The dipole moment μ_y of chlorocarbene from density matrices under an energy cap

Chlorocarbene, HCCl, lies in the yz plane, with z pointing from C to Cl and H on the +y side. It has C–H = 1.12 Å, C–Cl = 1.71 Å and ∠HCCl = 102°. Ĥ is the Coulomb Hamiltonian of 10 electrons (14 more are frozen) in 8 orbitals: 7a′² 8a′² 9a′² 2a″² 10a′² of Hartree–Fock (RHF) in cc-pVDZ, and the 3 virtual combinations closest to the STO-3G space. Its rounded integrals define a finite-basis problem, not the continuum one. Energies are in mEh, with totals counted from E(RHF) = −497.827 Eh. The Fock levels are 7a′ −846 (46% on C), 8a′ −602 (48% on Cl), 9a′ −515 (70% on Cl), 2a″ −508 (91% on Cl), 10a′ −386 (60% on C), 3a″ 135 (91% on C), 11a′ 370 (61% on C) and 12a′ 564 (53% on H). Percentages are uncertified weights of orbitals on atoms and, below, of vectors in excitations i → a of the RHF determinant (only the largest are listed).

ψ is the lowest of 616 ¹A′ states (in Cs), and A is the dipole moment μ_y, Σqy over all charges q, about the centre of nuclear charge (in D). Operators are projected on these states. Enclose ⟨A⟩ in ψ by semidefinite programs over the 616 elements of the one- and two-electron density matrices, given the electron number N, the spin S and an upper bound U on the energy. Bounds are rounded outwards. Widths are taken from the printed bounds; other table entries, intermediate steps and diagnostics use unrounded values.

The one-electron matrix of A has the rounded eigenvalues −5.54, −1.72, −0.21, 0.19, 0.22, 0.24, 0.89, 2.58, and the frozen electrons add 2.68. Filling the unrounded ones from either end with 5 pairs gives A₋ = −11.5 ≤ A ≤ A₊ = 11. Shell by shell, RHF gives 2.676 (frozen electrons) − 2×1.235 (7a′) − 2×0.783 (8a′) + 2×0.572 (9a′) + 2×0.198 (2a″) + 2×0.719 (10a′) ≈ 1.62. Every state has ⟨O†O⟩ ≥ 0 for O ~ aa (D), a†a† (Q) and a†a (G), and ⟨O†O + OO†⟩ ≥ 0 for aaa (T1). For O ~ a†a that keep its spin and spatial symmetry, the eigenstate ψ also obeys 16 Brillouin equations ⟨[Ĥ, O]⟩ = 0 (B) and, being the lowest, stability, ⟨[O†, [Ĥ, O]]⟩ ≥ 0 (St). So ⟨A⟩ lies between the extremes of A over all density matrices that pass these tests and have ⟨Ĥ⟩ ≤ U; no gap is needed. With U = −57.74, from full CI, verified dual solutions give these intervals, whose widths are in units of 0.172, the distance from RHF's 1.620 to the uncertified true 1.448:
conditions | largest block | seconds | energy ≥ | ⟨A⟩ | width
D and occupations ≤ 2 | 24 | 0.34 | −4608 | [−11.5, 11.0] | 130
DQ | 24 | 0.45 | −237 | [−2.5, 4.1] | 38
DQG | 40 | 0.90 | −65.8 | [0.7, 2.2] | 8.7
DQG + B | 40 | 0.86 | −65.8 | [1.18, 1.60] | 2.4
DQG + T1 | 94 | 2.5 | −60.7 | [0.99, 1.87] | 5.1
DQG + T1 + B | 94 | 2.4 | −60.7 | [1.30, 1.55] | 1.5

B removes 72% of the DQG width. It cannot raise the energy bound, since the relaxed set is closed under orbital rotations. T1 takes the distance from that bound to U from 8.06 to 2.96, for which a square-root law predicts a width of 1.5×√(2.96/8.06) ≈ 0.91; it is 0.88. Keeping occupations between 0 and 2, DQG + B gives [1.10, 1.68] without D, [0.83, 1.74] without Q and [−1.3, 2.6] without G.

On states of this N and S, with the squares O†O sorted by O's spin, the DQG certificates read, with rounded multipliers, A − 0.7 ⪰ 0.0463(U − Ĥ) + squares, whose mean in ψ includes 58% from singlet G, 21% from triplet G and 12% from singlet Q; and 2.2 − A ⪰ 0.0419(U − Ĥ) + squares, whose mean in ψ includes 61% from singlet G, 15% from triplet G and 8.7% from singlet Q. DQG's extreme one-electron density matrices (uncertified) differ most in:
element | of A | at the minimum | in ψ | at the maximum
10a′–12a′ | 1.5 | −0.110 | −0.023 | 0.066
8a′–12a′ | 1.94 | −0.093 | −0.009 | 0.072
10a′–11a′ | 0.39 | −0.003 | 0.027 | 0.060
7a′–12a′ | 0.87 | −0.015 | 0.001 | 0.031
The minimum has |⟨[Ĥ, O]⟩| = 170 for the rotation of 8a′ into 12a′, and a violated doublet T1 condition, led by a(8a′) a(8a′) a(11a′). The maximum has |⟨[Ĥ, O]⟩| = 170 for the rotation of 8a′ into 12a′, and a violated doublet T1 condition, led by a(8a′) a(8a′) a(11a′).

Looser caps give these intervals, beside the extremes over genuine states under the same cap:
cap U | all ¹A′ states (uncertified) | DQG | DQG + B | DQG + B + St
none | – | [−11.5, 11.0] | [−8.8, 6.8] | [−5.4, 4.7]
0 (RHF) | [−0.6, 3.2] | [−0.8, 3.4] | [0.5, 2.0] | [0.5, 2.0]
−54.5 (CISD) | [0.99, 1.89] | [0.5, 2.3] | [1.13, 1.63] | [1.13, 1.63]
−57.74 (full CI) | [1.424, 1.471] | [0.7, 2.2] | [1.18, 1.60] | [1.18, 1.60]

Under the RHF and CISD caps, DQG + B gives a narrower interval than perfect knowledge of which density matrices belong to states would. With no cap, B and St leave 45% of DQG's interval, and B alone 69%. The RHF value, 1.6195, is first excluded by DQG + B, and DQG + T1 + B proves that correlation in this space lowers ⟨A⟩ by 0.06 to 0.32 D. ⟨A⟩ is positive, as DQG is the first to prove.